Ground-state bootstrap of coupled anharmonic modes

On the whole of ℝ², with ħ = 1, H = ½(p_x² + p_y²) + V and
  V = 0.5x⁴ − y² + 0.25y⁴ − 0.5xy + y.
Bound the ground energy E₀ on both sides.

Bounds, including derived ones, are rounded outwards (lower ones down, upper ones up). Widths, growth factors and percentages come from the printed numbers, and keep two significant digits.

The partial derivatives of V are
  V_x = 2x³ − 0.5y
  V_y = y³ − 0.5x − 2y + 1
Stationarity, ⟨[H, O]⟩ = 0, gives
  O = xp_x: ⟨p_x²⟩ = 2⟨x⁴⟩ − 0.5⟨xy⟩
  O = yp_y: ⟨p_y²⟩ = ⟨y⁴⟩ − 0.5⟨xy⟩ − 2⟨y²⟩ + ⟨y⟩
  O = p_x: 2⟨x³⟩ − 0.5⟨y⟩ = 0
  O = p_y: ⟨y³⟩ − 0.5⟨x⟩ − 2⟨y⟩ + 1 = 0
So E₀ = ⟨ε⟩, with ε = 1.5x⁴ + 0.75y⁴ − xy − 2y² + 1.5y.

Every state has ⟨O†O⟩ ≥ 0, and the ground state also has ⟨O†[H, O]⟩ ≥ 0, as O cannot lower its energy. For O = ∂_x + W, with a polynomial W, these are ⟨P⟩ ≥ 0 and ⟨N⟩ ≥ 0, where
  P = xV_x + W² − W_x, N = ½V_xx − 2WV_x + 0.5|∇W|², and likewise in the other variables.

From below:
  O = ∂_x + 0.1 + 0.9x − 0.4y − 0.5x² − 0.1y²: P₁ = 2.25x⁴ + 0.1x²y² + 0.01y⁴ − 0.9x³ + 0.4x²y − 0.18xy² + 0.08y³ + 0.71x² − 1.22xy + 0.14y² + 1.18x − 0.08y − 0.89
  O = ∂_y + 1.7 − 0.2x + 0.1y − 0.7y²: P₂ = 1.49y⁴ + 0.28xy² − 0.14y³ + 0.04x² − 0.54xy − 4.37y² − 0.68x + 2.74y + 2.79
  ε − 0.482P₁ − 0.496P₂ − 0.017V_x + 0.001V_y = 0.4155x⁴ − 0.0482x²y² + 0.00614y⁴ + 0.3998x³ − 0.1928x²y − 0.05212xy² + 0.03188y³ − 0.36206x² − 0.14412xy + 0.10004y² − 0.23198x + 0.18602y − 0.95386
This equals −1.14 + vᵀGv, where the positive pivots of G's Gaussian elimination show that it is a sum of squares:
  v = (y², xy, x², y, x, 1), G = [0.00614, 0, −0.0343, 0.01594, −0.0193, 0.0204; 0, 0.0204, 0, −0.00676, 0.0243, −0.0073; −0.0343, 0, 0.4155, −0.1207, 0.1999, −0.248; 0.01594, −0.00676, −0.1207, 0.05924, −0.06476, 0.09301; −0.0193, 0.0243, 0.1999, −0.06476, 0.13394, −0.11599; 0.0204, −0.0073, −0.248, 0.09301, −0.11599, 0.18614], pivots ≈ 0.0061, 0.020, 0.22, 0.011, 0.0028, 0.0037
Hence E₀ ≥ −1.14.

From above:
  O = ∂_x + 2.2x − 0.1y: N₃ = −8.8x⁴ + 0.4x³y + 3x² + 2.2xy − 0.1y² + 2.425
  O = ∂_y − 0.1x + 1.5y: N₄ = 0.2xy³ − 3y⁴ − 0.1x² + 1.1xy + 7.5y² + 0.2x − 3y + 0.13
  −ε − 0.2N₃ − 0.3N₄ + 0.2V_y = 0.26x⁴ − 0.08x³y − 0.06xy³ + 0.15y⁴ + 0.2y³ − 0.57x² + 0.23xy − 0.23y² − 0.16x − y − 0.324
This equals −1.7 + vᵀGv:
  v = (y², xy, x², y, x, 1), G = [0.15, −0.03, −0.04, 0.1, 0.034, −0.25; −0.03, 0.08, −0.04, −0.034, −0.069, 0.11; −0.04, −0.04, 0.26, 0.069, 0, −0.34; 0.1, −0.034, 0.069, 0.27, 0.005, −0.5; 0.034, −0.069, 0, 0.005, 0.11, −0.08; −0.25, 0.11, −0.34, −0.5, −0.08, 1.376], pivots ≈ 0.15, 0.074, 0.22, 0.17, 0.044, 0.061
Hence E₀ ≤ 1.7.

Give weight 1 to x and y and weight 2 to each momentum. Both conditions, for all O up to a total weight, and stationarity, for products of two such O, form a semidefinite program in the moments. Its least and greatest ⟨H⟩ bound E₀, and its duals are checked exactly. The width between the bounds is relative to the zero-point energy, E₀ − min V ≈ 1.98.

constraints | free moments | lower | upper | width | seconds
⟨V⟩ with position moments only | 14 | −2.9828 | none | — | 0.01
weight 2, without ⟨O†[H, O]⟩ ≥ 0 | 11 | −1.12 | none | — | 0.02
weight 2 (8 operators) | 17 | −1.12 | 0.90 | 1.0 | 0.03
weight 3 (16 operators) | 35 | −1.0064 | −0.78 | 0.11 | 0.07
weight 4 (30 operators) | 52 | −1.00273 | −0.9964 | 0.0032 | 0.5
weight 5 (50 operators) | 85 | −1.0026161 | −1.0026085 | 3.8×10⁻⁶ | 2
weight 6 (80 operators) | 115 | −1.00261434 | −1.00261431 | 1.5×10⁻⁸ | 11

Trial states give E₀ ≤ −0.9966 (Hartree product) and E₀ ≤ −1.00261432 (44 oscillator states a variable). The bootstrap's upper bound passes the first at weight 5.

With constraints left out at weight 4, each bound's distance from the opposite end of the best interval, [−1.00261434, −1.00261432], grows by the factor in brackets:

restriction | lower | upper
no product of two momenta | −1.00284 (×2.0) | −0.985 (×2.8)
⟨O†O⟩ only without momenta | −1.35 (×3000) | −0.06 (×150)
⟨O†[H, O]⟩ ≥ 0 only to weight 3, stationarity kept | −1.0042 (×14) | −0.83 (×28)
⟨O†O⟩ only to weight 3 | −1.0040 (×12) | −0.85 (×25)
no O of weight 4 acts on y | −1.00309 (×4.1) | −0.80 (×33)

The same constraints bound other means. The further columns are uncertified.

mean of | certified at weight 4 | a loose optimum at weight 2, without ⟨O†[H, O]⟩ ≥ 0 | Hartree product state
x | [−0.3582, −0.3553] | −0.25 | −0.36
y | [−1.4485, −1.4406] | −1.44 | −1.45
x² | [0.46000, 0.46092] | 0.51 | 0.46
y² | [2.3435, 2.3485] | 2.30 | 2.35
xy | [0.5404, 0.5431] | 0.40 | 0.52
x⁴ | [0.5282, 0.5296] | 0.38 | 0.52
p_x² | [0.7862, 0.7877] | 0.56 | 0.79

The variance of y is at least 0.245, so the dipole sum rule makes its polarizability at least 4 × 0.245² ≥ 0.240. A Gaussian with variances 0.31 and 0.22, centred at (−0.35, −1.5), gives E₀ ≤ −0.9510, above the best upper bound by 2.6% of the zero-point energy. The harmonic approximation min V + ½Σω, with min V ≈ −2.983 and ω ≈ 1.81, 2.56, gives −0.798, which is provably too high.